Bottom of the lowest band, from local energies, in a one-dimensional lattice without a centre of inversion

A particle in the infinite continuum has H = −∇² + V, where

V = 3 C₁ − 3 C₂ − 2.5 C₃
C₁ = cos x
C₂ = cos 2x
C₃ = sin 3x

Here x is the position times the lattice's wave number b, and energies are in units of ħ²b²/2m. Bound the least energy E₀, which is measured from V's mean.

Bounds are rounded outwards (lower ones down, upper ones up). Percentages come from the printed numbers.

Term by term V ≥ −(3×1 + 3×1 + 2.5×1) = −8.5, and subdividing the cell proves V ≥ v = −7.31. To improve on E₀ ≥ −7.31, write H = (∇ + ∇S)†·(∇ + ∇S) + ε, with S real and periodic. Here ε = V + ∇²S − |∇S|² is the local energy of exp(−S). The first term is nonnegative and annihilates exp(−S), so min ε ≤ E₀ ≤ max ε (Barta).

Build S from C₁, C₂ and C₃. Each symmetrized wave C below has −∇²C = tC, so its coefficient in ∇Cᵢ·∇Cⱼ is that in CᵢCⱼ times (tᵢ + tⱼ − t)/2.

wave | t | size at most
C₁ | 1 | 1
C₂ | 4 | 1
C₃ | 9 | 1
C₄ = sin x | 1 | 1
C₅ = sin 2x | 4 | 1
C₆ = cos 3x | 9 | 1
C₇ = cos 4x | 16 | 1
C₈ = sin 4x | 16 | 1
C₉ = sin 5x | 25 | 1
C₁₀ = cos 6x | 36 | 1

C₁² = 1/2 + (1/2) C₂, so |∇C₁|² = 1/2 − (1/2) C₂
C₁C₂ = (1/2) C₁ + (1/2) C₆, so ∇C₁·∇C₂ = C₁ − C₆
C₁C₃ = (1/2) C₅ + (1/2) C₈, so ∇C₁·∇C₃ = (3/2) C₅ − (3/2) C₈
C₂² = 1/2 + (1/2) C₇, so |∇C₂|² = 2 − 2 C₇
C₂C₃ = (1/2) C₄ + (1/2) C₉, so ∇C₂·∇C₃ = 3 C₄ − 3 C₉
C₃² = 1/2 − (1/2) C₁₀, so |∇C₃|² = 9/2 + (9/2) C₁₀

For S = s₁C₁ + s₂C₂ + s₃C₃, ε has mean −0.5 s₁² − 2 s₂² − 4.5 s₃², and its terms include C₁ times 3 − s₁ − 2 s₁s₂, C₂ times −3 − 4 s₂ + 0.5 s₁² and C₃ times −2.5 − 9 s₃.

The coefficients 3, −0.75 and −5/18 would make ∇²S cancel V. Tuned for a term-by-term estimate, S = 2.4 C₁ gives
ε = −2.88 + 0.6 C₁ − 0.12 C₂ − 2.5 C₃.
The waves add up to at most 3.220 in size, so E₀ ≥ −6.10.

Tuned for the true minimum, S = 2.1 C₁ + 0.05 C₂ − 0.17 C₃ gives
ε = −2.34005 + 0.69 C₁ − 0.995 C₂ − 0.97 C₃ + 0.051 C₄ + 1.071 C₅ + 0.21 C₆ + 0.005 C₇ − 1.071 C₈ − 0.051 C₉ − 0.13005 C₁₀.
At x = π, ε ≈ −4.36, and subdivision proves −4.41 ≤ ε ≤ 0.8 everywhere.

Since min ε is concave in S, it can be maximized numerically, and then proved by subdivision. The listed waves join S in order of their terms' sizes in the last ε above. The shortfall is measured from the upper end of −3.9068154 ≤ E₀ ≤ −3.9068153, which Ritz's method and a Schur complement give in 53 fully symmetric functions (the ground state is positive, so it has that symmetry).

waves in S | rounded coefficients of C₁, C₂, C₃ | E₀ ≥ | relative shortfall | time
C₁, C₂ and C₃ | 2.1, 0.05, −0.17 | −4.40 | 13% | 29 ms
+ C₅, C₈ | 1.9, −0.20, −0.01 | −3.930 | 0.59% | 18 ms
+ C₄, C₆, C₁₀ | 2.2, −0.14, −0.04 | −3.918 | 0.29% | 41 ms
+ C₇, C₉ | 2.5, −0.08, −0.09 | −3.9080 | 0.030% | 62 ms
+ 10 more from the previous row's ε | 2.6, −0.01, −0.13 | −3.906869 | 0.0014% | 0.1 s

Second-order perturbation theory gives −3²×(1/2)/1 − 3²×(1/2)/4 − 2.5²×(1/2)/9 ≈ −5.972, which is provably too low, by about 53% of |E₀|.

Scale V by λ, and compare the first row's bound and relative shortfall with those of the Schur complement on the 7 functions of least t, which lowers λV among the rest to a floor proved afresh for each λ. Barta's bounds use the unrounded coefficients.

λ | E₀ at most | floor of λV | rounded coefficients in S | Barta | Schur
0.25 | −0.43199 | −1.83 | 0.74, −0.047, −0.062 | −0.617 (43%) | −0.43228 (0.067%)
1 | −3.9068153 | −7.31 | 2.1, 0.05, −0.17 | −4.40 (13%) | −3.962 (1.4%)
4 | −21.86 | −29.3 | 1.4, −0.59, −0.50 | −22.69 (3.8%) | −25.1 (15%)
16 | −101.64 | −117 | −2.5, −2.6, −1.2 | −102.65 (0.99%) | −130 (28%)

Barta's bound is the higher only at λ = 4 and 16.